Proving the ground-state spin of a ligand-bridged pair of spin-1 ions, with an extra electron as the crystal field varies

The cluster has five orbitals and seven electrons, with model parameters in eV:
- ions A and B: orbitals d₁ and d₂ at ε = −1.8; U = 4, J = 0.6
- ligand L: orbital p at ε = 0; no interaction
Each atom has Σ εᵢnᵢ + U Σ nᵢ↑nᵢ↓, plus Kanamori's (U − 5J/2)nᵢnⱼ − 2J Sᵢ·Sⱼ + J(c†ᵢ↑c†ᵢ↓cⱼ↓cⱼ↑ + h.c.) for each pair of its orbitals. The hopping −t Σσ (c†ᵢσ cⱼσ + h.c.) has t = 1 for A(d₁)–L(p) and B(d₁)–L(p).

Let H(λ) be this Hamiltonian with λ eV added to the levels of A(d₂) and B(d₂). E(S) is the finite model's lowest energy with seven electrons and total spin S. Which spin is lowest at each point of 1.5 ≤ λ ≤ 4?

Lower bounds are rounded down, intervals where the spin is proved are rounded inwards, and those that contain a crossing outwards. Percentages come from the printed intervals.

Values on a grid prove nothing in between, but each E is a minimum of functions linear in λ, and so is concave. It therefore lies above the chord through any two lower bounds, between their points, and below the straight line ⟨H(λ)⟩ of any one trial state, whose slope is that state's occupation of the raised orbitals. The lower bounds below come from verified Cholesky factorizations (the numbers of multiplets are 40 for S = 1/2 and 10 for S = 3/2; 0.05 s in all), and the lines from the lowest state at each point, rounded upwards.

λ | E(1/2) ≥ | line above E(1/2) | E(3/2) ≥ | line above E(3/2)
1.5 | 4.8981 | 1.8982 + 2.0001λ | 4.8277 | 1.8278 + 2.0001λ
1.8 | 5.4981 | 1.8982 + 2.0001λ | 5.4277 | 1.8278 + 2.0001λ
2 | 5.8981 | 1.8982 + 2.0001λ | 5.8277 | 1.8278 + 2.0001λ
2.09 | 5.9995 | 3.8124 + 1.0466λ | 6.0077 | 1.8278 + 2.0001λ
4 | 7.9542 | 3.9072 + 1.0118λ | 9.8277 | 1.8278 + 2.0001λ

The lines above E(1/2) from λ = 2.09 and 4 meet at λ ≈ 2.72414, at a height of 6.6635. The rival chord, under E(3/2), is at 7.2760 there and clears both ends too, so S = 1/2 on that whole interval. Between λ = 2 and 2.09, the chord under E(1/2) minus the line 1.8278 + 2.0001λ above E(3/2) goes from 0.0701 to −0.008509, which gives S = 3/2 from 2 up to 2.0802. Between λ = 2.09 and 2, the chord under E(3/2) minus the line 3.8124 + 1.0466λ above E(1/2) goes from 0.007906 to −0.0779, which gives S = 1/2 from 2.09 down to 2.0818. The points were chosen one at a time, each near the middle of a long stretch that was still open. Using every interval's chords and the lines from its two ends, they decide this much:

point added | proved | share of the range left open
1.5 and 4 | S = 3/2 on (1.5, 1.59); S = 1/2 on (2.11, 4) | 21%
1.8 | S = 3/2 on (1.5, 1.87); S = 1/2 on (2.11, 4) | 9.6%
2 | S = 3/2 on (1.5, 2.072); S = 1/2 on (2.105, 4) | 1.3%
2.09 | S = 3/2 on (1.5, 2.0802); S = 1/2 on (2.0818, 4) | 0.064%

The quartet and the doublet cross somewhere in 2.0802 ≤ λ ≤ 2.0818. At λ = 2.09 their lines' slopes are 2.0001 and 1.0466, so raising λ favours the doublet.